An exciton in a square quantum well in a magnetic field

An electron and a hole with m_h/m_e = 1 lie between hard walls at z = 0 and 0.125. With p their relative momentum in the plane and r their distance, H = ½(p + A)² − 0.25∂²/∂z_e² − 0.25∂²/∂z_h² − 1/r, and A = 0.25(−y, x), in effective atomic units. In the continuum, enclose E, the lowest level with L_z = 0 that is even about the midplane, measured from 32π² + 0.25.

Bounds are rounded outwards (lower ones down, upper ones up), with the costs Δ rounded down, and θ and the lowest K up. Percentages come from the printed bounds, and the one after “at most” is rounded up.

With ρ the distance in the plane, 1/r ≤ 1/ρ, and dropping the diamagnetic term gives the two-dimensional level n = 1/2, E ≥ −2 − 0.25, the last term being B(L_z − 1)/2.

Subband n is sin(nπz/0.125). The next six pairs of electron and hole subbands of even parity, (2, 2), (1, 3), (3, 1), (3, 3), (2, 4) and (4, 2), cost 3, 4, 4, 8, 9 and 9 times 32π² more than the lowest, or at least Δ = 947, 1263, 1263, 2526, 2842 and 2842. Hydrogen's ground state and the diamagnetic inequality give ⟨1/r⟩ ≤ √(2⟨K⟩) for the whole kinetic energy K. The ratio of that bound to K's excess over the threshold falls as K grows. So in the higher subbands it is greatest at their lowest K, about 1264, where it's √2528/947 ≤ θ = 0.054. So 0.946Δ is left after the attraction. Let V(ρ) be the elements of 1/r from the lowest subband, with V₁ the diagonal one. Keeping that subband alone, the planar well of depth V₁ bounds E from above. Completing a square with each higher subband's remaining cost gives the deeper well W = V₁ + ΣV²/(0.946Δ), which bounds it from below. The table shows three of the V. Its W sums five, unrounded, and charges the rest of the variance to the sixth Δ.
ρ | 1/ρ | V₁ | V to (2, 2) | V to (1, 3) | V to (3, 1) | variance of 1/r | W | 0.98/ρ + 0.05 + 0.03125ρ²
0.005 | 200 | 64.1 | 26 | −13 | −13 | 2600 | 65.8 | 196
0.009 | 111 | 50.6 | 17 | −9.1 | −9.1 | 870 | 51.2 | 109
0.02 | 50.0 | 33.4 | 7.8 | −4.3 | −4.3 | 130 | 33.5 | 49.1
0.03 | 33.3 | 25.7 | 4.5 | −2.5 | −2.5 | 38 | 25.7 | 32.7
0.06 | 16.7 | 15.1 | 1.3 | −0.72 | −0.72 | 2.7 | 15.1 | 16.4
0.1 | 10.0 | 9.57 | 0.38 | −0.22 | −0.22 | 0.25 | 9.57 | 9.85
0.2 | 5.00 | 4.94 | 0.058 | −0.034 | −0.034 | 0.0058 | 4.94 | 4.95
0.4 | 2.50 | 2.49 | 0.0078 | −0.0045 | −0.0045 | 1.0e-4 | 2.49 | 2.51
0.7 | 1.43 | 1.43 | 0.0015 | −8.6e-4 | −8.6e-4 | 3.7e-6 | 1.43 | 1.47
1 | 1.00 | 0.999 | 5.1e-4 | −3.0e-4 | −3.0e-4 | 4.4e-7 | 0.999 | 1.06
The last column is proved to exceed W, so E ≥ −0.25 − 0.05 − 0.98²/(2·0.5²) ≥ −2.23. The mean squared separation along z is (1/64)·(1/6 − 1/π²) ≈ 0.001021, so far out V₁ ≈ 1/ρ − 5.11e-4/ρ³.

Fine staircases put V₁'s level between −1.95446 and −1.95229, so E ≤ −1.95229. All the V² add up to the variance of 1/r in the lowest subband, so W's sum can stop after a few terms, with the remainder charged to the next Δ:
terms | next Δ | lower | gap/binding | seconds
0 | 947 | −1.95723 | 0.25% | 0.5
1 | 1263 | −1.95673 | 0.23% | 0.4
2 | 1263 | −1.95673 | 0.23% | 0.4
3 | 2526 | −1.95615 | 0.20% | 0.5
5 | 2842 | −1.95610 | 0.20% | 0.4
So one subband misses at most 0.20% of the binding energy, which is taken at the upper bound. The staircases' own error is 57% of the last gap.

The one-subband state has ⟨ρ⟩ ≈ 0.553 and ⟨V₁⟩ ≈ 3.25, and ⟨V²⟩/Δ is 0.69/947 ≈ 7.3e-4 for (2, 2), 0.20/1263 ≈ 1.6e-4 for (1, 3), 0.20/1263 ≈ 1.6e-4 for (3, 1), 0.28/2526 ≈ 1.1e-4 for (3, 3) and 0.068/2842 ≈ 2.4e-5 for (2, 4) (uncertified).

Scaling the width, with each E measured from its own subband:
width | θ | lower | upper | gap/binding
0.0375 | 0.016 | −2.13303 | −2.13163 | 0.066%
0.075 | 0.032 | −2.04870 | −2.04638 | 0.11%
0.1 | 0.043 | −2.00009 | −1.99706 | 0.15%
0.125 | 0.054 | −1.95610 | −1.95229 | 0.20%
0.15 | 0.064 | −1.91592 | −1.91126 | 0.24%